Density-matrix conditions for a 12-site piece of the triangular lattice in the attractive Hubbard model

The sites, with one orbital each, lie on a triangular grid:

                     1   2
   3   4   5   6   7   8
 9  10      11  12

The 18 nearest-neighbour bonds are 1–2, 3–4–5–6–7–8, 9–10, 11–12, 1–7, 1–8, 2–8, 3–9, 3–10, 4–10, 5–11, 6–11, 6–12 and 7–12. The Hamiltonian is H = −t Σ hᵢⱼ + U Σ nᵢ↑nᵢ↓, where hᵢⱼ = Σσ (c†ᵢσ cⱼσ + h.c.) hops along a bond. Here t = 1 and U = −2, so energies are in units of t.

We bound E₀, the lowest energy of this finite lattice model with 11 electrons and any spin, by minimizing ⟨H⟩ under conditions that every two-electron density matrix obeys. The dual solutions are verified in interval arithmetic.

Bounds are rounded outwards (lower ones down, upper ones up). Gaps, gains and their percentages come from the printed numbers.

The one-electron levels are −3.217, −2.646, −2.242, −0.752, 0, 0.522, 1 (three times), 1.335 and 2 (twice), so 11 free electrons leave an open shell, with one in the orbital at 0.522. The best determinant found gives E₀ ≤ −22.644 and a Lanczos vector of spin 1/2 over 731,808 determinants gives E₀ ≤ −23.145, a correlation energy of 0.501.

Averaged over spin rotations and the four permutations of the sites that preserve H, the one- and two-electron density matrices have 2967 distinct entries, which fix ⟨H⟩ and are tied by ⟨Σnᵢ⟩ = 11 and ⟨c†c(Σnᵢ − 11)⟩ = 0. Condition D asks for ⟨A†A⟩ ≥ 0 for every combination A of products cc, which gives blocks of 78 singlet and 66 triplet pairs. Alone, it lets all 55 electron pairs take the ground state of two electrons with the one-body terms divided by 10. That energy is at least −2.0747 for a singlet and −0.5864 for a triplet, so E₀ ≥ 55×(−2.0747) = −114.1085. This puts 4.30 electrons in one orbital.

Q does the same for c†c†, and G for c†c less a constant, with 144 charge and 144 spin operators. T1 and T2 ask for ⟨A†A + AA†⟩ ≥ 0 with A made of ccc or of c†cc, in which three-electron terms cancel. Here their terms lie on at most two sites or on one of the 24 connected triples. Symmetry splits the blocks further.

conditions | largest block | seconds | E₀ ≥ | gap/correlation energy
DQ | 57 | 9.8 | −111.268 | 17589%
DG | 102 | 11 | −23.733 | 117%
DQG | 102 | 11 | −23.576 | 86%
DQG + T1 | 126 | 13 | −23.553 | 81%
DQG + T2 terms within a bond | 102 | 13 | −23.575 | 86%
DQG + T2 terms on any two sites | 286 | 18 | −23.534 | 78%
DQG + T1 + T2 | 388 | 39 | −23.446 | 60%

The optima found violate the missing conditions by these lowest eigenvalues, for A with a unit vector of coefficients over distinct products of spin orbitals.

optimum | Q (singlet, triplet) | G (charge, spin) | T1 (spin ½, 3/2) | T2 (spin ½, 3/2)
D | −2.3, −2.3 | −14, −19 | −3.1, −3.0 | −19, −19
DQ | imposed | −4.5, −4.5 | −0.49, −0.44 | −4.5, −4.5
DG | −0.10, −0.029 | imposed | −0.024, −0.0075 | −0.039, −0.022
DQG | imposed | imposed | −0.014, −0.0039 | −0.019, −0.012
DQG + T1 | imposed | imposed | imposed | −0.014, −0.0084

A most violated T2 operator at the DQG optimum has 2%, 68% and 30% of its weight on one, two and three sites. Of the 0.130 that T1 and T2 gain together, T1 alone brings 18% and T2 within bonds 1%. Taking one block out of DQG lowers its unrounded bound by 87.495 for G's spin block, 0.083 for Q's singlets, 0.028 for D's triplets, 0.026 for G's charge block, 0.015 for Q's triplets and 0.012 for D's singlets. Some of the uncertified optimal moments compare with the symmetry-averaged trial state's as follows.

moment | DQ | DQG | all five | trial state
⟨n₁⟩ | 0.917 | 0.626 | 0.632 | 0.597
⟨n₂⟩ | 0.961 | 1.193 | 1.191 | 1.209
⟨n₃⟩ | 0.915 | 0.620 | 0.621 | 0.589
⟨n₄⟩ | 0.908 | 1.220 | 1.217 | 1.262
⟨n₅⟩ | 0.910 | 1.142 | 1.147 | 1.188
⟨n₁↑n₁↓⟩ | 4.578 | 0.159 | 0.158 | 0.127
⟨n₂↑n₂↓⟩ | 4.798 | 0.464 | 0.458 | 0.431
⟨n₃↑n₃↓⟩ | 4.568 | 0.157 | 0.152 | 0.123
⟨n₄↑n₄↓⟩ | 4.518 | 0.458 | 0.447 | 0.444
⟨n₅↑n₅↓⟩ | 4.527 | 0.416 | 0.408 | 0.389
⟨h₁₂⟩ | 0.067 | 0.963 | 0.955 | 1.003
⟨h₁₇⟩ | 0.115 | 0.788 | 0.800 | 0.796
⟨h₁₈⟩ | 0.037 | 1.143 | 1.138 | 1.155
⟨h₃₄⟩ | 0.104 | 0.846 | 0.851 | 0.874
⟨h₃₉⟩ | 0.073 | 0.926 | 0.928 | 0.939
⟨S₁·S₂⟩ | −0.002 | −0.072 | −0.073 | −0.078
⟨S₁·S₇⟩ | −0.007 | −0.047 | −0.051 | −0.052
⟨S₁·S₈⟩ | −0.001 | −0.091 | −0.095 | −0.103
⟨S₃·S₄⟩ | −0.006 | −0.054 | −0.058 | −0.062
natural occupation 5 | 1.000 | 1.815 | 1.761 | 1.924
natural occupation 6 | 1.000 | 0.949 | 0.963 | 0.992
natural occupation 7 | 0.899 | 0.139 | 0.154 | 0.064

As U varies, the first three rungs give these lower bounds.

U | best determinant | trial spin | E₀ ≤ | DQ | DG | DQG | last gap/correlation energy
−4 | −28.820 | 1/2 | −30.320 | −221.037 | −31.920 | −31.624 | 87%
1 | −14.575 | 1/2 | −14.723 | −15.370 | −14.848 | −14.808 | 57%
2 | −12.032 | 1/2 | −12.618 | −14.357 | −13.085 | −12.967 | 60%
4 | −8.226 | 1/2 | −9.559 | −13.360 | −10.906 | −10.742 | 89%
8 | −5.268 | 1/2 | −6.957 | −12.541 | −9.066 | −8.860 | 113%
16 | −3.424 | 1/2 | −5.107 | −11.941 | −8.077 | −7.661 | 152%